Raising a lower bound with T1 and T2 operators, a few at a time: 6 electrons in 5 orbitals of methyloxirane with its C2–O bond stretched to 2.00 Å

Methyloxirane (C₃H₆O, SMILES CC1CO1, with its heavy atoms numbered from the left), with its C2–O bond stretched from 1.40 to 2.00 Å. Bond lengths in Å: C2–H8 1.08. We keep 6 electrons in 5 localized RHF/6-31G* orbitals, and freeze the other 26. Filled in the mean field: 1 = s(O), 2 = σ(C2–H8), 3 = p(C2) + p(O). Empty: 4 = σ*(C2–O), 5 = σ*(C2–H8).

Let a_p and b_p remove an up and a down electron from orbital p, and E_pq = a_p†a_q + b_p†b_q. Then H = Σ h_pq E_pq + ½ Σ (pq|rs) (E_pq E_rs − δ_qr E_ps) is defined by these rounded integrals, with h_pq = h_qp and (pq|rs) = (qp|rs) = (rs|pq). Any others are set to zero. That can drop small repulsion integrals, apart from their mean field, which we add to h. With that and the rounding, this H is only a model of the active space. Energies are in millihartree.
h11 = −3341, h22 = −2430, h33 = −2731, h44 = −2105, h55 = −1477, h12 = −3, h13 = −58, h14 = 31, h23 = 45, h24 = −93, h25 = −106, h34 = −245, h45 = −44
(11|11) = 855, (11|22) = 221, (11|33) = 617, (11|44) = 373, (11|55) = 216, (22|22) = 715, (22|33) = 268, (22|44) = 459, (22|55) = 652, (33|33) = 605, (33|44) = 403, (33|55) = 261, (44|44) = 548, (44|55) = 448, (55|55) = 649
(13|13) = 87, (14|14) = 31, (23|23) = 7, (24|24) = 36, (25|25) = 158, (34|34) = 99, (35|35) = 4, (45|45) = 26
(11|12) = 4, (11|13) = −12, (11|14) = 9, (11|23) = −5, (11|24) = 22, (11|25) = 16, (11|34) = 168, (11|45) = 11, (22|12) = −8, (22|13) = −14, (22|14) = −21, (22|24) = 6, (22|25) = 13, (22|34) = −89, (22|45) = 4, (33|12) = 3, (33|13) = 22, (33|14) = 7, (33|23) = −6, (33|24) = 22, (33|25) = 32, (33|34) = 120, (33|45) = 11, (44|13) = −12, (44|14) = −23, (44|23) = −6, (44|24) = 16, (44|25) = 107, (44|34) = −51, (44|35) = −5, (44|45) = 7, (55|12) = −7, (55|13) = −13, (55|14) = −20, (55|24) = 4, (55|25) = −10, (55|34) = −85
(12|34) = 3, (13|14) = 48, (13|23) = 4, (13|24) = −3, (13|34) = 13, (14|25) = −6, (14|34) = 13, (23|24) = −14, (23|35) = 4, (23|45) = −10, (24|35) = −9, (24|45) = 27, (25|34) = −31, (25|45) = −3, (35|45) = −9

E₀ is the lowest energy of this finite-basis H for N↑ = 3 up and N↓ = 3 down electrons. Write u_p = a_p†a_p and d_p = b_p†b_p for the occupations. ⟨H⟩ is linear in the moments, the expectation values of normal-ordered products, which make up the reduced density matrices (RDMs). As H is real, we can take the state to be real, so that a product and its adjoint have the same moment. We also average every state over exchanging up and down, so that ⟨d1⟩ = ⟨u1⟩ and so on. Minimizing ⟨H⟩ over all values of the moments that meet a chosen set of necessary conditions is a semidefinite program, and gives a lower bound (the variational 2-RDM method, or bootstrap).

The N-representability conditions that we impose are:
- Sum rules: ⟨(N↑ − 3)X⟩ = ⟨(N↓ − 3)X⟩ = 0, where X is 1, a_p†a_q or b_p†b_q.
- The square O†O has ⟨O†O⟩ ≥ 0 for every real combination O of the operators in a chosen basis, so that their moment matrix ⟨A†B⟩ is positive semidefinite. It has a block for each way of changing N↑ and N↓, up to exchanging them: a†a (with b†b and 1), a†b, aa, ba, a†a†, a†b†, a and a†. Complete blocks give the P (pair), Q (hole pair) and G (particle–hole) conditions.

For a cubic operator O, the three-body terms cancel in the anticommutator {O†, O} = O†O + OO†, which we take as its square. So ⟨{O†, O}⟩ ≥ 0 is one more condition on the same moments (Erdahl). Cubic operators in the basis get blocks of their own, with entries ⟨{A†, B}⟩. The blocks are a†aa (with b†ba) and b†aa, which if complete give the T2 condition, and aaa and baa, which give T1.

This H is small enough to diagonalize, so we do that first. To make a trial state, we take the main kets of the exact lowest state, and optimize and round their amplitudes. This trial state, which we don't normalize, gives an upper bound. In its kets, pq creates the singlet pair a_p†b_q† + a_q†b_p†, and pp creates a_p†b_p†.
ψ = 1000|11 22 33⟩ − 109|11 22 44⟩ − 86|11 33 55⟩ − 46|11 22 34⟩ + 23|11 25 34⟩ − 23|11 33 44⟩ + 12|11 24 35⟩ − 12|22 33 44⟩ + 10|11 44 55⟩ + 8|11 25 44⟩ + 6|14 22 33⟩ + 4|11 23 44⟩ + 4|11 34 55⟩ − 3|11 24 33⟩ − 3|11 25 33⟩ − 2|13 22 44⟩ + 2|14 25 33⟩ + |11 23 55⟩
Its energy is U ≈ −10620.652, and its correlation energy, counted from its first ket, is 28. The orbitals hold 2.00, 1.98, 1.97, 0.03 and 0.02 electrons. By the gap we mean U minus the lower bound, and by a gain or loss a rise or fall of the lower bound. We also use E₀ to judge our progress and decide when to stop.

We start with every linear and quadratic operator in the basis. The bound is then −10621.977.

At each step we look for single operators or small groups that would rule out the current minimizer, and shortlist them, mainly by cheap estimates that use ψ. We try each candidate by solving again, and keep the one that raises the bound most per operator. Those that we show or work through are picked afterwards: the winner, and a sample that favours large gains and violations. Choices are made before rounding, and ties or very near ties are broken arbitrarily. Gains, losses and computed bounds follow from the rounded gaps, so a very small gain or loss shows as zero. Moments, matrix entries, weights and other diagnostics are each rounded from unrounded values, so they can disagree in the last digits, or show as zero when small. Numbers are computed in floating point unless they are called proved. Proved bounds are rounded outwards, and the windows between them come from the printed numbers, as do percentages. By the minimizer we mean the optimal moments, taken near their analytic centre if they aren't unique.

In tables, O combines the new operators, and perhaps some already in the basis, so that its square has a negative average at the minimizer.

Steps 1 to 7, showing only what we keep:
step | gap | add | O | ⟨{O†, O}⟩ | in ψ | gain
1 | 1.325 | b2a5a2, b4a5a4 | b2a5a2 + 0.03 b4a5a4 | −0.00047 | 0.000048 | 0.307
2 | 1.018 | b2a4a3 | b2a4a3 + 0.02 b4a5a4 | −0.00031 | 0.00041 | 0.256
3 | 0.762 | b2†a5a2, b3†a4a2 | b2†a5a2 + 0.2 b3†a4a2 | −0.00056 | 0.00015 | 0.232
4 | 0.530 | b2†a4a2, b2†a5a3, b5†a4a2 | b2†a4a2 − 0.3 b2†a5a3 − 0.1 b5†a4a2 | −0.00089 | 0.00025 | 0.116
5 | 0.414 | b2†a3a2 | b2†a3a2 + 0.4 b2†a4a2 − 0.2 b5†a4a2 | −0.00053 | 0.00013 | 0.063
6 | 0.351 | b4†a4a3, b5†a5a3, b5†a5a4 | b5†a5a3 − 0.9 b4†a4a3 + 0.9 b5†a5a4 − 0.4 b5†a4a2 | −0.0013 | 0.00024 | 0.115
7 | 0.236 | b5†a3a2 | b2†a5a2 + 0.6 b5†a5a3 + 0.13 b3†a4a2 − 0.1 b5†a4a2 − 0.01 b5†a3a2 | −0.000052 | 0.000031 | 0.020

The dual solution is a certificate: it writes ⟨H⟩ as the bound plus nonnegative terms, such as weighted squares. A term's slack is its value in ψ, so the slacks add up to the gap and show where the bound, or ψ, falls short. In a tight certificate, an operator's square can therefore have a large weight only if the operator nearly annihilates ψ. A certificate's split into squares isn't unique, so squares that we quote in different places can come from different splits. If a square averages to −v at the minimizer, forcing it up to zero should raise the bound by about kv²/2, where k is its stiffness. A new operator often gains more than that, since it allows other squares too. One extra solve gives the stiffness of every square: 1/k = gᵀ(∇²Φ)⁻¹g, where g is the gradient of that average with respect to the independent moments, and Φ = −μ Σ log det is the interior-point solver's barrier, summed over the blocks and scalar inequalities, at the central path's point with μ = gap/200.

Step 8. The gap is 0.216. We try 29 candidates, and show 6.
Terms with most slack, taking at most one from each block: the square of a3†a4 + b3†b4 − 0.66 a2†a5 − 0.66 b2†b5 + … with weight 161 has 0.06; the square of b2†a3a2 + 0.94 b5†a5a4 + 0.87 b5†a5a3 + 0.81 b2†a4a2 + … with weight 178 has 0.034.
add | lowest eigenvector of the enlarged matrix | eigenvalue −v | eigenvector's square in ψ | k | kv²/2 | gain
b2†a2a1 | 0.8 b5†a5a3 + 0.4 b5†a5a4 − 0.3 b4†a4a3 − 0.08 b2†a2a1 + … | −0.0000060 | 0.000037 | 55000000 | 0.001 | 0.002
b2†a4a1 | b2†a5a2 + 0.1 b4†a4a3 + 0.1 b3†a4a2 + 0.08 b2†a4a1 + … | −0.0000086 | 0.000021 | 46000000 | 0.002 | 0.004
b2†a5a1 | 0.6 b2†a4a2 + 0.6 b5†a5a4 + 0.3 b2†a3a2 − 0.06 b2†a5a1 + … | −0.000028 | 0.000042 | 42000000 | 0.016 | 0.016
b4†a5a2 | 0.6 b5†a5a4 + 0.5 b2†a4a2 − 0.5 b4†a5a2 + 0.2 b5†a5a3 + … | −0.00011 | 0.00015 | 340000 | 0.002 | 0.005
b4a4a2, b4a5a3 | 0.8 b4a5a3 − 0.6 b2a5a2 − 0.2 b4a4a2 + 0.2 b2a4a3 + … | −0.00018 | 0.000029 | 840000 | 0.014 | 0.008
b4a5a3 | b2a5a2 − 0.1 b4a5a3 + 0.03 b4a5a4 + … | −0.000013 | 0.000012 | 22000000 | 0.002 | 0.004
We keep b2†a5a1, which takes two electrons from s(O) and σ*(C2–H8) and puts one into σ(C2–H8). Since b2†a5a1 takes an electron from the nearly empty σ*(C2–H8), and its adjoint puts an electron into the nearly full s(O), both nearly annihilate ψ, and its square averages to only 0.0077 there. The new certificate has b2†a5a1 in the square of b5†a5a4 + 0.98 b2†a4a2 + 0.87 b2†a3a2 − 0.1 b2†a5a1 + …, with weight 221.

Step 9. The gap is 0.200. We try 30 candidates, and show 9.
(a) The minimizer has ⟨u4d4⟩ = 0.0129 (0.0125 in ψ) and ⟨u2a3†a4⟩ = −0.0406 (−0.0399 in ψ; coefficient −300 in ⟨H⟩, counting every term with this moment). For A = b4†a4a3, B = b2†a3a2, C = b2†a4a2 and D = b4†a3a2,
⟨{A†, A}⟩ = ⟨u4⟩ + ⟨u3u4⟩ − ⟨u3d4⟩ − ⟨u4d4⟩ = 0.000327
⟨{A†, B}⟩ = ⟨a2†b4†b2a4⟩ = −0.000274, ⟨{B†, B}⟩ = ⟨u2⟩ + ⟨u2u3⟩ − ⟨u2d2⟩ − ⟨u2d3⟩ = 0.000374
⟨{A†, C}⟩ = −⟨a2†b3†b2a4⟩ = −0.00014, ⟨{B†, C}⟩ = ⟨u2a3†a4⟩ − ⟨d2a3†a4⟩ = −0.00014, ⟨{C†, C}⟩ = ⟨u2⟩ + ⟨u2u4⟩ − ⟨u2d2⟩ − ⟨u2d4⟩ = 0.0012
⟨{A†, D}⟩ = −⟨u3a2†a4⟩ + ⟨d4a2†a4⟩ = 0.0057, ⟨{B†, D}⟩ = ⟨a2†a4⟩ − ⟨d2a2†a4⟩ − ⟨d3a2†a4⟩ = 0.0058, ⟨{C†, D}⟩ = −⟨a2†b3†b4a4⟩ = 0.004, ⟨{D†, D}⟩ = ⟨u4⟩ + ⟨u2u3⟩ − ⟨u2d4⟩ − ⟨u3d4⟩ = 0.97
So O = A + 0.9B + 0.2C − 0.01D has ⟨{O†, O}⟩ = −0.000059, against 0.000074 in ψ.
Adding b4†a3a2 would give the enlarged matrix the lowest eigenvalue −0.000054, whose eigenvector's square has stiffness 4400000, which suggests a gain of 0.006. It gains 0.013.
(b) The minimizer has ⟨u4⟩ = 0.0158 (0.0154 in ψ). For A = b4a5a3, B = b4a4a2 and C = b4a5a4,
⟨{A†, A}⟩ = 1 − ⟨u3⟩ − ⟨u4⟩ − ⟨u5⟩ + ⟨u3u5⟩ + ⟨u3d4⟩ + ⟨u4d5⟩ = 0.003170
⟨{A†, B}⟩ = ⟨a2†a4†a5a3⟩ = 0.00441, ⟨{B†, B}⟩ = 1 − ⟨u2⟩ − 2⟨u4⟩ + ⟨u2u4⟩ + ⟨u2d4⟩ + ⟨u4d4⟩ = 0.0193
⟨{A†, C}⟩ = −⟨a3†a4⟩ + ⟨u5a3†a4⟩ + ⟨d4a3†a4⟩ = 0.04596, ⟨{B†, C}⟩ = ⟨a2†a5⟩ − ⟨u4a2†a5⟩ − ⟨d4a2†a5⟩ = −0.0022, ⟨{C†, C}⟩ = 1 − 2⟨u4⟩ − ⟨u5⟩ + ⟨u4u5⟩ + ⟨u4d4⟩ + ⟨u4d5⟩ = 0.974
So O = A − 0.23B − 0.05C has ⟨{O†, O}⟩ = −0.000049, against 0.000068 in ψ.
Adding b4a4a2 and b4a5a3 would give eigenvalue −0.00016 and stiffness 960000, so we expect 0.012. They gain 0.009, and separately they gain 0.000 and 0.003.
Gains from other candidates: b1†a3a1 → 0.004; b2†a5a4 → 0.006; b3†a3a2 → 0.011; b4†a4a2 → 0.003; b4†a5a2 → 0.005; b5†a2a1 → 0.009; b5†a5a2 → 0.005.
We keep b4†a3a2, which takes two electrons from σ(C2–H8) and p(C2) + p(O) and puts one into σ*(C2–O).

Step 10. The gap is 0.187. We try 32 candidates.
Slack in each block or other part of the certificate, leaving out any that rounds to zero: a†a 0.101, a†b 0.014, ba 0.009, a†a† 0.008, a†b† 0.018, b†aa 0.037.
As a check, we then solve for each operator not yet in block b†aa, with these gains: b1†a2a1 → 0.001; b1†a3a1 → 0.005; b1†a4a1 → 0.001; b1†a5a1 → 0.000; b1†a3a2 → 0.001; b1†a4a2 → 0.002; b1†a5a2 → 0.001; b1†a4a3 → 0.003; b1†a5a3 → 0.001; b1†a5a4 → 0.000; b2†a2a1 → 0.002; b2†a3a1 → 0.001; b2†a4a1 → 0.003; b2†a4a3 → 0.002; b2†a5a4 → 0.005; b3†a2a1 → 0.001; b3†a3a1 → 0.003; b3†a4a1 → 0.008; b3†a5a1 → 0.002; b3†a3a2 → 0.004; b3†a5a2 → 0.002; b3†a4a3 → 0.002; b3†a5a3 → 0.002; b3†a5a4 → 0.001; b4†a2a1 → 0.002; b4†a3a1 → 0.008; b4†a4a1 → 0.005; b4†a5a1 → 0.001; b4†a4a2 → 0.001; b4†a5a2 → 0.005; b4†a5a3 → 0.001; b4†a5a4 → 0.001; b5†a2a1 → 0.010; b5†a3a1 → 0.000; b5†a4a1 → 0.000; b5†a5a1 → 0.001; b5†a5a2 → 0.005; b5†a4a3 → 0.001.
The best of these is also the best of our candidates. We keep b5†a2a1, which takes two electrons from s(O) and σ(C2–H8) and puts one into σ*(C2–H8). To see why b2†a5a1 and b5†a2a1 go together, note that b2†a5a1|11 33 55⟩ = −b5†a2a1|11 22 33⟩. These kets have amplitudes −86 and 1000 in ψ, so they cancel in b2†a5a1 − 0.086 b5†a2a1. Its square averages to 0.00032 in ψ, against 0.0077 for b2†a5a1 alone.

Step 11. The gap is 0.177. We try 32 candidates, and show 10.
The minimizer has ⟨u4⟩ = 0.01571 (0.01540 in ψ). For A = b3a5a4, B = b2a5a2, C = b4a4a2 and D = b4a5a4,
⟨{A†, A}⟩ = 1 − ⟨u3⟩ − ⟨u4⟩ − ⟨u5⟩ + ⟨u3d4⟩ + ⟨u3d5⟩ + ⟨u4u5⟩ = 0.00234
⟨{A†, B}⟩ = ⟨a2†b2†b4a3⟩ = −0.000951, ⟨{B†, B}⟩ = 1 − 2⟨u2⟩ − ⟨u5⟩ + ⟨u2u5⟩ + ⟨u2d2⟩ + ⟨u2d5⟩ = 0.00051
⟨{A†, C}⟩ = −⟨a2†b4†b3a5⟩ = 0.00201, ⟨{B†, C}⟩ = ⟨a2†b5†b4a4⟩ = 0.00001, ⟨{C†, C}⟩ = 1 − ⟨u2⟩ − 2⟨u4⟩ + ⟨u2u4⟩ + ⟨u2d4⟩ + ⟨u4d4⟩ = 0.019
⟨{A†, D}⟩ = −⟨a3†a4⟩ + ⟨d4a3†a4⟩ + ⟨d5a3†a4⟩ = 0.0457, ⟨{B†, D}⟩ = ⟨a2†b2†b4a4⟩ = −0.0223, ⟨{C†, D}⟩ = ⟨a2†a5⟩ − ⟨u4a2†a5⟩ − ⟨d4a2†a5⟩ = −0.002, ⟨{D†, D}⟩ = 1 − 2⟨u4⟩ − ⟨u5⟩ + ⟨u4u5⟩ + ⟨u4d4⟩ + ⟨u4d5⟩ = 0.974
So O = A − 0.9B − 0.1C − 0.07D has ⟨{O†, O}⟩ = −0.00021, against 0.000036 in ψ.
Adding b4a4a2 and b3a5a4 would give eigenvalue −0.00012 and stiffness 1000000, so we expect 0.007. They gain 0.005, and separately they gain 0.000 and 0.003.
Other candidates:
add | eigenvector | −v | in ψ | k | kv²/2 | gain
b2†a4a3 | 0.7 b2†a4a3 − 0.5 b4†a4a3 + 0.3 b5†a5a3 − 0.3 b2†a3a2 + … | −0.00010 | 0.000014 | 280000 | 0.001 | 0.003
b3†a4a1 | 0.8 b4†a4a3 − 0.4 b2†a4a2 − 0.3 b5†a5a4 + 0.06 b3†a4a1 + … | −0.000029 | 0.000030 | 21000000 | 0.009 | 0.009
b3†a5a2 | 0.6 b2†a5a2 − 0.5 b3†a5a2 + 0.4 b4†a4a3 − 0.4 b5†a5a3 + … | −0.000023 | 0.000022 | 1900000 | 0.001 | 0.002
b3†a5a3, b3†a5a4 | 0.8 b3†a5a3 − 0.5 b5†a5a3 + 0.3 b4†a4a3 − 0.2 b3†a4a2 + … | −0.00017 | 0.000044 | 240000 | 0.003 | 0.016
b4†a2a1 | 0.9 b2†a5a2 − 0.3 b2†a4a2 − 0.2 b4†a4a3 + 0.003 b4†a2a1 + … | −0.0000070 | 0.000017 | 45000000 | 0.001 | 0.002
b4†a3a1 | 0.8 b4†a4a3 − 0.3 b2†a4a2 − 0.3 b5†a5a4 + 0.007 b4†a3a1 + … | −0.000030 | 0.000025 | 22000000 | 0.010 | 0.010
b4†a5a4 | 0.8 b4†a4a3 − 0.5 b5†a5a3 + 0.2 b2†a4a2 − 0.07 b4†a5a4 + … | −0.000011 | 0.000039 | 7100000 | <0.001 | 0.001
b5†a5a2 | 0.6 b2†a5a2 + 0.4 b2†a4a2 + 0.4 b5†a5a4 + 0.3 b5†a5a2 + … | −0.000025 | 0.000050 | 2000000 | 0.001 | 0.004
b4a4a2, b4a5a3 | 0.8 b4a5a3 − 0.6 b2a5a2 − 0.2 b4a4a2 + 0.1 b2a4a3 + … | −0.00014 | 0.000028 | 1000000 | 0.010 | 0.008
We keep b4†a3a1, which takes two electrons from s(O) and p(C2) + p(O) and puts one into σ*(C2–O).

Step 12. The gap is 0.167. We try 31 candidates, and show 7.
For A = b3†a5a3, B = b3†a4a2, C = b4†a4a3 and D = b3†a5a4,
⟨{A†, A}⟩ = ⟨u3⟩ + ⟨u3u5⟩ − ⟨u3d3⟩ − ⟨u3d5⟩ = 0.003169
⟨{A†, B}⟩ = ⟨a2†a4†a5a3⟩ = 0.004389, ⟨{B†, B}⟩ = ⟨u3⟩ + ⟨u2u4⟩ − ⟨u2d3⟩ − ⟨u3d4⟩ = 0.01913
⟨{A†, C}⟩ = −⟨a3†b4†b5a4⟩ = 0.00000, ⟨{B†, C}⟩ = −⟨a2†b4†b3a3⟩ = 0.00045, ⟨{C†, C}⟩ = ⟨u4⟩ + ⟨u3u4⟩ − ⟨u3d4⟩ − ⟨u4d4⟩ = 0.0003
⟨{A†, D}⟩ = −⟨d3a3†a4⟩ + ⟨u5a3†a4⟩ = 0.04577, ⟨{B†, D}⟩ = −⟨u4a2†a5⟩ + ⟨d3a2†a5⟩ = −0.0025, ⟨{C†, D}⟩ = ⟨a3†b3†b5a4⟩ = −0.0003, ⟨{D†, D}⟩ = ⟨u3⟩ − ⟨u3d4⟩ − ⟨u3d5⟩ + ⟨u4u5⟩ = 0.974
So O = A − 0.24B + 0.2C − 0.05D has ⟨{O†, O}⟩ = −0.000063, against 0.000091 in ψ.
Adding b3†a5a3 and b3†a5a4 would give eigenvalue −0.00017 and stiffness 220000, so we expect 0.003. They gain 0.014, and separately they gain 0.001 and 0.000.
Other candidates:
add | eigenvector | −v | in ψ | k | kv²/2 | gain
b1†a4a3 | 0.5 b1†a4a3 − 0.5 b5†a5a3 + 0.5 b2†a5a1 − 0.4 b2†a3a2 + … | −0.000024 | 0.000024 | 520000 | <0.001 | 0.001
b2†a2a1 | 0.6 b5†a5a3 − 0.5 b2†a5a2 − 0.4 b4†a4a3 − 0.08 b2†a2a1 + … | −0.0000055 | 0.000027 | 33000000 | <0.001 | 0.002
b2†a4a3 | 0.7 b2†a4a3 − 0.5 b4†a4a3 + 0.3 b5†a5a3 − 0.2 b2†a4a2 + … | −0.00013 | 0.000011 | 260000 | 0.002 | 0.005
b3†a3a2, b3†a5a3, b3†a5a4 | 0.7 b3†a5a3 + 0.4 b3†a3a2 − 0.3 b5†a5a3 − 0.3 b2†a5a2 + … | −0.00022 | 0.000014 | 310000 | 0.008 | 0.021
b4†a4a2 | 0.6 b5†a5a3 − 0.6 b4†a4a3 + 0.3 b5†a5a4 − 0.07 b4†a4a2 + … | −0.0000051 | 0.000028 | 30000000 | <0.001 | 0.001
b5a5a2 | b2a5a2 − 0.2 b5a5a2 + … | −0.000021 | 0.000020 | 15000000 | 0.003 | 0.009
We keep b5a5a2, which takes three electrons from σ(C2–H8) and σ*(C2–H8). Since b5a5a2 takes an electron from the nearly empty σ*(C2–H8), and its adjoint puts an electron into the nearly full σ(C2–H8), both nearly annihilate ψ, and its square averages to only 0.0005 there. The new certificate has b5a5a2 in the square of b2a5a2 − 0.08 b5a5a2 + …, with weight 1051.

Step 13. The gap is 0.158. We try 30 candidates, and show 8.
Terms with most slack: the square of a3†a4 + b3†b4 − 0.6 a2†a5 − 0.6 b2†b5 + … with weight 164 has 0.055; the square of b5†a5a4 + 0.95 b2†a4a2 + 0.68 b5†a5a3 + 0.48 b2†a3a2 + … with weight 286 has 0.023.
The minimizer has ⟨u4⟩ = 0.01566 (0.01540 in ψ). For A = b4a5a3, B = b2a5a2, C = b4a4a2 and D = b4a5a4,
⟨{A†, A}⟩ = 1 − ⟨u3⟩ − ⟨u4⟩ − ⟨u5⟩ + ⟨u3u5⟩ + ⟨u3d4⟩ + ⟨u4d5⟩ = 0.00317
⟨{A†, B}⟩ = ⟨a2†b2†b4a3⟩ = −0.000968, ⟨{B†, B}⟩ = 1 − 2⟨u2⟩ − ⟨u5⟩ + ⟨u2u5⟩ + ⟨u2d2⟩ + ⟨u2d5⟩ = 0.00052
⟨{A†, C}⟩ = ⟨a2†a4†a5a3⟩ = 0.00439, ⟨{B†, C}⟩ = ⟨a2†b5†b4a4⟩ = 0.00005, ⟨{C†, C}⟩ = 1 − ⟨u2⟩ − 2⟨u4⟩ + ⟨u2u4⟩ + ⟨u2d4⟩ + ⟨u4d4⟩ = 0.0193
⟨{A†, D}⟩ = −⟨a3†a4⟩ + ⟨u5a3†a4⟩ + ⟨d4a3†a4⟩ = 0.04576, ⟨{B†, D}⟩ = ⟨a2†b2†b4a4⟩ = −0.0224, ⟨{C†, D}⟩ = ⟨a2†a5⟩ − ⟨u4a2†a5⟩ − ⟨d4a2†a5⟩ = −0.0024, ⟨{D†, D}⟩ = 1 − 2⟨u4⟩ − ⟨u5⟩ + ⟨u4u5⟩ + ⟨u4d4⟩ + ⟨u4d5⟩ = 0.974
So O = A − 0.8B − 0.23C − 0.07D has ⟨{O†, O}⟩ = −0.00015, against 0.000079 in ψ.
Adding b4a4a2 and b4a5a3 would give eigenvalue −0.00011 and stiffness 1100000, so we expect 0.007. They gain 0.008, and separately they gain 0.002 and 0.001.
Other candidates:
add | eigenvector | −v | in ψ | k | kv²/2 | gain
b2†a4a3 | 0.7 b2†a4a3 − 0.6 b4†a4a3 − 0.3 b2†a3a2 + 0.2 b5†a5a3 + … | −0.00015 | 0.000009 | 220000 | 0.002 | 0.005
b2†a4a3, b3†a3a2, b4†a4a2, b4†a5a3 | 0.6 b2†a4a3 − 0.5 b3†a3a2 + 0.5 b4†a4a2 − 0.3 b4†a4a3 + … | −0.00023 | 0.000027 | 410000 | 0.011 | 0.028
b3†a5a2 | 0.7 b2†a5a2 − 0.5 b3†a5a2 − 0.3 b2†a4a2 + 0.3 b4†a4a3 + … | −0.000019 | 0.000010 | 2000000 | <0.001 | 0.002
b3†a5a3, b3†a5a4 | 0.7 b3†a5a3 − 0.5 b5†a5a3 + 0.3 b4†a4a3 − 0.2 b3†a4a2 + … | −0.00018 | 0.000041 | 210000 | 0.003 | 0.013
b4†a2a1 | 0.8 b2†a5a2 − 0.5 b2†a4a2 + 0.2 b2†a5a1 + 0.002 b4†a2a1 + … | −0.0000056 | 0.000019 | 52000000 | 0.001 | 0.002
b4a4a2, b3a5a3, b4a5a3, b3a5a4 | 0.6 b4a5a3 + 0.6 b3a5a4 − 0.5 b2a5a2 − 0.2 b4a4a2 + … | −0.00019 | 0.000016 | 630000 | 0.011 | 0.017
b4a4a2, b4a5a3, b3a5a4 | 0.6 b4a5a3 − 0.6 b2a5a2 + 0.5 b3a5a4 − 0.2 b4a4a2 + … | −0.00016 | 0.000036 | 620000 | 0.008 | 0.010
We keep b2†a4a3, b3†a3a2, b4†a4a2 and b4†a5a3.

Step 14. The gap is 0.130. We try 30 candidates, and show 8.
add | eigenvector | −v | in ψ | k | kv²/2 | gain
b3†a3a1 | 0.9 b4†a4a3 + 0.3 b3†a3a2 + 0.2 b2†a3a2 − 0.1 b3†a3a1 + … | −0.0000067 | 0.000012 | 36000000 | 0.001 | 0.001
b3†a5a2 | 0.7 b3†a5a2 + 0.4 b4†a4a2 + 0.3 b5†a5a3 − 0.3 b3†a3a2 + … | −0.00010 | 0.000031 | 300000 | 0.002 | 0.005
b3†a5a3, b3†a5a4 | 0.7 b3†a5a3 − 0.4 b5†a5a3 + 0.4 b4†a4a3 − 0.2 b3†a4a2 + … | −0.00012 | 0.000022 | 260000 | 0.002 | 0.011
b3†a5a3, b3†a5a4, b4†a5a4 | 0.6 b3†a5a3 − 0.5 b4†a5a4 + 0.4 b4†a4a3 − 0.4 b5†a5a3 + … | −0.00016 | 0.000037 | 130000 | 0.002 | 0.013
b3†a5a4 | 0.6 b3†a3a2 − 0.6 b4†a4a2 + 0.3 b2†a5a2 − 0.006 b3†a5a4 + … | −0.000013 | 0.000027 | 46000000 | 0.004 | 0.003
b3†a5a4, b4†a5a4 | 0.7 b4†a5a4 − 0.5 b4†a4a3 + 0.4 b5†a5a3 + 0.2 b4†a4a2 + … | −0.00011 | 0.000045 | 250000 | 0.002 | 0.005
b4†a2a1 | 0.8 b4†a4a2 + 0.4 b2†a5a2 − 0.3 b3†a3a2 + 0.006 b4†a2a1 + … | −0.000022 | 0.000026 | 14000000 | 0.003 | 0.004
b4a3a2, b4a5a3 | 0.8 b2a5a2 − 0.4 b5a5a2 + 0.4 b4a5a3 − 0.2 b4a3a2 + … | −0.000020 | 0.000025 | 1500000 | <0.001 | 0.002
We keep b3†a5a2, which takes two electrons from σ(C2–H8) and σ*(C2–H8) and puts one into p(C2) + p(O).

Step 15. The gap is 0.125. We try 29 candidates, and show 9.
Slack by part: a†a 0.051, a†b 0.008, ba 0.010, a†a† 0.005, a†b† 0.022, b†aa 0.026, baa 0.003.
add | eigenvector | −v | in ψ | k | kv²/2 | gain
b1†a4a3 | 0.6 b1†a4a3 − 0.4 b5†a5a3 + 0.4 b2†a5a1 − 0.4 b3†a3a2 + … | −0.000060 | 0.000022 | 420000 | 0.001 | 0.002
b3†a2a1 | 0.7 b3†a3a2 − 0.4 b5†a5a3 − 0.3 b2†a4a2 + 0.018 b3†a2a1 + … | −0.0000039 | 0.0000072 | 18000000 | <0.001 | 0.001
b3†a5a3, b3†a5a4 | 0.8 b3†a5a3 + 0.4 b3†a3a2 − 0.3 b5†a5a3 − 0.2 b3†a4a2 + … | −0.000071 | 0.000012 | 1100000 | 0.003 | 0.011
b3†a5a3, b3†a5a4, b5†a4a3 | 0.8 b3†a5a3 + 0.3 b3†a3a2 − 0.3 b5†a5a3 − 0.2 b3†a4a2 + … | −0.000080 | 0.000021 | 1200000 | 0.004 | 0.013
b4†a2a1 | 0.8 b4†a4a2 + 0.4 b2†a5a2 − 0.3 b2†a4a2 + 0.006 b4†a2a1 + … | −0.000025 | 0.000025 | 14000000 | 0.004 | 0.006
b5†a5a2 | 0.7 b3†a3a2 − 0.6 b5†a5a2 + 0.3 b3†a5a2 − 0.3 b2†a5a2 + … | −0.000064 | 0.0000081 | 680000 | 0.001 | 0.004
b3a3a2, b4a4a2 | 0.7 b5a5a2 − 0.7 b2a5a2 − 0.2 b4a4a2 + 0.07 b2a4a3 + … | −0.000037 | 0.000019 | 5200000 | 0.004 | 0.005
b3a3a2, b4a4a2, b3a5a3 | 0.7 b5a5a2 − 0.6 b2a5a2 − 0.2 b4a4a2 + 0.03 b3a5a3 + … | −0.000041 | 0.000019 | 5100000 | 0.004 | 0.006
b4a5a3 | b2a5a2 − 0.1 b5a5a2 + 0.07 b4a5a3 + … | −0.0000023 | 0.0000067 | 210000000 | 0.001 | 0.002
We keep b4†a2a1, which takes two electrons from s(O) and σ(C2–H8) and puts one into σ*(C2–O).

Step 16. The gap is 0.119. We try 29 candidates, and show 9.
For A = b3†a3a2, B = b5†a5a2 and C = b4†a3a2,
⟨{A†, A}⟩ = ⟨u3⟩ + ⟨u2u3⟩ − ⟨u2d3⟩ − ⟨u3d3⟩ = 0.002331
⟨{A†, B}⟩ = −⟨a3†b5†b3a5⟩ = 0.000324, ⟨{B†, B}⟩ = ⟨u5⟩ + ⟨u2u5⟩ − ⟨u2d5⟩ − ⟨u5d5⟩ = 0.00031
⟨{A†, C}⟩ = ⟨a3†a4⟩ − ⟨d2a3†a4⟩ − ⟨d3a3†a4⟩ = 0.04521, ⟨{B†, C}⟩ = −⟨a3†b5†b4a5⟩ = 0.00015, ⟨{C†, C}⟩ = ⟨u4⟩ + ⟨u2u3⟩ − ⟨u2d4⟩ − ⟨u3d4⟩ = 0.974
So O = A − 0.9B − 0.05C has ⟨{O†, O}⟩ = −0.000074, against 0.000033 in ψ.
Adding b5†a5a2 would give eigenvalue −0.000058 and stiffness 630000, so we expect 0.001. It gains 0.004.
Gains from other candidates: b1†a4a3 → 0.001; b2†a2a1 → 0.000; b2†a5a4 → 0.002; b3†a5a3 → 0.004; b3†a5a4 → 0.004; b4†a5a2 → 0.003; b4†a5a4 → 0.002; b3a3a2 and b4a4a2 → 0.005.
We keep b5†a5a2, which takes two electrons from σ(C2–H8) and σ*(C2–H8) and puts one into σ*(C2–H8). The new certificate has b5†a5a2 in the square of b2†a5a2 + 0.47 b4†a4a2 − 0.39 b3†a3a2 + 0.3 b5†a5a2 + …, with weight 268.

Step 17. The gap is 0.115. We try 27 candidates, and show 6.
Terms with most slack: the square of a2†a5 + b2†b5 − 0.57 a3†a4 − 0.57 b3†b4 + … with weight 170 has 0.033; the square of b5†a5a4 + 0.75 b2†a4a2 + 0.44 b5†a5a3 − 0.41 b2†a5a1 + … with weight 340 has 0.012.
add | eigenvector | −v | in ψ | k | kv²/2 | gain
b1†a2a1 | 0.7 b1†a2a1 − 0.5 b4†a4a2 − 0.4 b5†a5a2 − 0.3 b3†a3a2 + … | −0.000010 | 0.0000019 | 6000000 | <0.001 | 0.001
b1†a4a3 | 0.6 b1†a4a3 − 0.4 b5†a5a3 − 0.4 b3†a3a2 + 0.4 b2†a5a1 + … | −0.000056 | 0.000024 | 360000 | 0.001 | 0.001
b3†a5a3 | 0.8 b4†a4a2 − 0.3 b2†a5a2 − 0.3 b3†a3a2 + 0.2 b3†a5a3 + … | −0.000016 | 0.000016 | 20000000 | 0.003 | 0.004
b3†a5a4 | 0.8 b4†a4a2 − 0.4 b3†a3a2 − 0.3 b4†a5a3 + 0.007 b3†a5a4 + … | −0.000015 | 0.000016 | 33000000 | 0.004 | 0.004
b4†a5a2 | 0.7 b3†a5a2 − 0.4 b4†a5a2 + 0.3 b5†a5a4 + 0.3 b2†a3a2 + … | −0.000030 | 0.000011 | 5600000 | 0.003 | 0.003
b3a3a2, b4a4a2 | 0.7 b2a5a2 − 0.7 b5a5a2 + 0.2 b4a4a2 − 0.07 b2a4a3 + … | −0.000015 | 0.000016 | 10000000 | 0.001 | 0.003
We keep b3†a5a3, which takes two electrons from p(C2) + p(O) and σ*(C2–H8) and puts one into p(C2) + p(O). The new certificate has b3†a5a3 in the square of b4†a4a2 − 0.57 b2†a5a2 − 0.35 b3†a3a2 + 0.17 b3†a5a3 + …, with weight 228, and its cross terms with b3†a5a3 supply 27 of the coefficient 112 of ⟨u3a2†a5⟩ in ⟨H⟩.

Step 18. The gap is 0.111. We try 26 candidates, and show 9.
add | eigenvector | −v | in ψ | k | kv²/2 | gain
b1†a5a1 | 0.7 b4†a4a2 − 0.4 b2†a5a2 + 0.3 b1†a5a1 − 0.2 b3†a3a2 + … | −0.0000048 | 0.0000073 | 22000000 | <0.001 | 0.001
b1†a4a3 | 0.6 b1†a4a3 − 0.4 b5†a5a3 + 0.4 b2†a5a1 − 0.3 b3†a3a2 + … | −0.000060 | 0.000021 | 370000 | 0.001 | 0.000
b2†a2a1 | 0.5 b4†a4a3 − 0.5 b5†a5a3 + 0.4 b2†a3a2 + 0.06 b2†a2a1 + … | −0.0000025 | 0.0000085 | 50000000 | <0.001 | 0.000
b2†a5a4 | 0.9 b3†a5a2 + 0.3 b2†a3a2 + 0.2 b2†a5a3 − 0.01 b2†a5a4 + … | −0.000028 | 0.0000058 | 6900000 | 0.003 | 0.004
b3†a5a1 | 0.8 b3†a3a2 − 0.3 b5†a5a3 − 0.3 b5†a5a2 − 0.1 b3†a5a1 + … | −0.0000029 | 0.0000090 | 15000000 | <0.001 | 0.000
b4†a5a1 | 0.8 b4†a4a2 − 0.4 b3†a3a2 − 0.2 b4†a5a3 − 0.03 b4†a5a1 + … | −0.0000057 | 0.0000093 | 56000000 | 0.001 | 0.001
b4†a5a2 | 0.7 b3†a5a2 − 0.4 b4†a5a2 + 0.4 b5†a5a4 + 0.3 b2†a3a2 + … | −0.000028 | 0.0000087 | 6500000 | 0.003 | 0.004
b4†a5a4 | 0.6 b4†a5a4 + 0.5 b3†a5a3 − 0.4 b4†a4a2 + 0.3 b3†a3a2 + … | −0.000016 | 0.000011 | 1800000 | <0.001 | 0.000
b5a5a3, b2a5a4 | b2a5a2 − 0.1 b2a5a4 − 0.04 b2a4a3 + … | −0.0000025 | 0.0000029 | 100000000 | <0.001 | 0.001
We keep b2†a5a4, which takes two electrons from σ*(C2–O) and σ*(C2–H8) and puts one into σ(C2–H8).

Step 19. The gap is 0.107. We try 23 candidates, and show 10.
add | eigenvector | −v | in ψ | k | kv²/2 | gain
b1†a5a1 | 0.7 b4†a4a2 − 0.5 b2†a5a2 − 0.3 b3†a3a2 + 0.3 b1†a5a1 + … | −0.0000041 | 0.0000062 | 30000000 | <0.001 | 0.001
b1†a5a2 | 0.6 b3†a5a2 − 0.6 b2†a5a1 + 0.3 b5†a5a3 − 0.3 b1†a5a2 + … | −0.000013 | 0.000019 | 7500000 | 0.001 | 0.002
b1†a4a3 | 0.6 b1†a4a3 + 0.5 b2†a5a1 − 0.4 b5†a5a3 − 0.4 b3†a3a2 + … | −0.000050 | 0.000013 | 470000 | 0.001 | 0.002
b2†a2a1 | 0.6 b5†a5a3 − 0.5 b4†a4a3 − 0.4 b2†a3a2 − 0.06 b2†a2a1 + … | −0.0000032 | 0.0000090 | 59000000 | <0.001 | 0.001
b3†a4a1 | 0.6 b5†a5a4 − 0.5 b4†a4a3 + 0.3 b3†a4a1 + 0.3 b3†a3a2 + … | −0.0000065 | 0.000012 | 6700000 | <0.001 | 0.000
b3†a5a1 | 0.8 b3†a3a2 − 0.3 b3†a5a2 − 0.3 b4†a4a2 − 0.1 b3†a5a1 + … | −0.0000031 | 0.0000085 | 31000000 | <0.001 | 0.001
b3†a5a4 | 0.9 b3†a5a3 + 0.3 b2†a5a2 − 0.2 b3†a3a2 − 0.04 b3†a5a4 + … | −0.000024 | 0.0000073 | 5100000 | 0.001 | 0.003
b4†a5a2 | 0.8 b4†a5a2 − 0.4 b5†a5a4 − 0.4 b2†a4a2 + 0.2 b2†a5a1 + … | −0.000030 | 0.0000092 | 1900000 | 0.001 | 0.005
b5a4a2, b4a4a3, b2a5a4 | 0.9 b2a5a2 − 0.3 b2a5a4 − 0.2 b5a4a2 − 0.05 b2a4a3 + … | −0.0000032 | 0.0000027 | 26000000 | <0.001 | 0.001
b5a4a2, b2a5a4 | b2a5a2 − 0.3 b2a5a4 − 0.1 b5a4a2 − 0.04 b2a4a3 + … | −0.0000026 | 0.0000022 | 29000000 | <0.001 | 0.000
We keep b4†a5a2, which takes two electrons from σ(C2–H8) and σ*(C2–H8) and puts one into σ*(C2–O). Note that (b4†a5a2)†|11 33 44⟩ = −(b2†a5a4)†|11 22 33⟩. These kets have amplitudes −23 and 1000 in ψ, so they cancel in the adjoint of b4†a5a2 − 0.023 b2†a5a4. Its square averages to 0.000018 in ψ, against 0.00053 for b4†a5a2 alone. The new certificate has b4†a5a2 in the square of b4†a5a2 − 0.15 b5†a5a3 − 0.14 b3†a5a3 + 0.1 b3†a5a2 + …, with weight 541, and its cross terms with b4†a5a2 supply −113 of the coefficient −356 of ⟨d2a3†a4⟩ in ⟨H⟩.

With 28 operators added, the bound is −10620.754 and the gap is 0.102. We stop here, because little is left to gain in this way.

To judge what completing one block would gain, we can add up kv²/2 over the negative eigenvectors that it would have at the last minimizer:
block | lowest eigenvalue | Σ kv²/2 | gain
a†aa | −0.00037 | 0.092 | 0.076
b†aa | −0.000067 | 0.010 | 0.020
aaa | 0 | 0 | 0.000
baa | −0.000065 | 0.004 | 0.015
Completing every cubic block would leave a gap of 0.026.

Call an orbital full if it holds over 1.5 electrons in ψ, empty if under 0.5, and otherwise half-full. This is what the bound loses when a whole class of operators is taken out of the basis, leaving aside the constant and any linear operators:
takes electrons from | puts them into | operators | loss
empty, full | full | 8 | 0.151
full, full | full | 2 | 0.013
empty, empty | full | 1 | 0.005
full, full | empty | 5 | 0.055
empty, full | empty | 7 | 0.186
empty, empty | empty | 1 | 0.024
empty, full, full | – | 2 | 0.001
empty, empty, full | – | 1 | 0.000
empty, empty, empty | – | 1 | 0.001

A cheaper search takes the candidate with the highest score per operator at each step, without trying the others. Let −v be the lowest eigenvalue that the candidate's block would have at the minimizer, and s the average in ψ of that eigenvector's square. From the same start, each score picks up to 13 operators, and stops sooner if it finds no candidate that fits. These are its picks, and the gap after each:
By the violation v: b2†a5a2 and b3†a4a2 → 1.130; b2a4a2, b5a4a2 and b5a5a3 → 0.910; b4a5a2 → 0.863; b2a5a4 → 0.720; b3a5a2 → 0.624; b2a5a3 → 0.605; b2†a4a3 → 0.501; b3a5a4 → 0.425; b4†a3a2 → 0.350; b2a5a2 → 0.337.
By the relative violation v/(v + s): b2a5a2 and b4a5a4 → 1.018; b3a5a4 → 1.013; b5a4a3 → 0.995; b4a4a2 → 0.957; b4a5a3 → 0.871; b2a4a3 → 0.623; b4a5a2 → 0.593; b5a4a2 → 0.568; b2a5a4 → 0.421; b3a5a2 → 0.368; b2a5a3 → 0.354; b2a4a2 → 0.272.
By their product v²/(v + s): b2†a5a2 and b3†a4a2 → 1.130; b2a4a2, b5a4a2 and b5a5a3 → 0.910; b4a5a2 → 0.863; b2a5a4 → 0.720; b3a5a2 → 0.624; b2a5a3 → 0.605; b2†a4a3 → 0.501; b3a5a4 → 0.425; b4†a3a2 → 0.350; b2a5a2 → 0.337.
By the estimate kv²/2, capped at gap × v/(v + s): b2a5a2 and b4a5a4 → 1.018; b2†a5a2 and b3†a4a2 → 0.531; b4a4a2, b2a4a3, b5a4a3 and b4a5a3 → 0.454; b4a5a2 and b2a5a4 → 0.395; b5a4a2 → 0.349; b2a4a2 and b2a5a3 → 0.279.
The search above left 0.216 after 13 operators.

The sum-of-squares certificate for the conditions that we chose, rounded to rational numbers and verified in exact arithmetic, proves E₀ ≥ −10620.755. These are some of its main squares:
weight | operator | slack
759 | a3†b3† + 0.16 a3†b4† + 0.16 a4†b3† + 0.1 a4†b4† + … | 0.007
541 | b4†a5a2 − 0.15 b5†a5a3 − 0.14 b3†a5a3 − 0.12 b2†a3a2 + … | 0.002
418 | b5†a5a4 + 0.6 b2†a4a2 − 0.39 b2†a5a1 + 0.25 b3†a5a2 + … | 0.006
408 | b2†a5a2 − 0.29 b4†a4a2 + 0.26 b5†a5a2 − 0.19 b3†a5a2 + … | 0.002
322 | b3†a5a2 + 0.55 b4†a4a3 + 0.23 b2†a3a2 + 0.18 b2†a5a3 + … | 0.002
186 | b4†a4a2 − 0.71 b3†a3a2 − 0.34 b4†a5a3 − 0.34 b2†a4a2 + … | 0.004
Note that a3†b3†|11 22 44⟩ = a4†b4†|11 22 33⟩. These kets have amplitudes −109 and 1000 in ψ, so they cancel in a3†b3† + 0.11 a4†b4†. Its square averages to 0.00012 in ψ, against 0.012 for a3†b3† alone.

With the trial state, we have proved −10620.755 ≤ E₀ ≤ −10620.652, a window of 0.103, or 0.37% of ψ's correlation energy. Our earlier diagonalization gave E₀ ≈ −10620.677, so the lower bound is off by 0.078 and the upper by 0.025.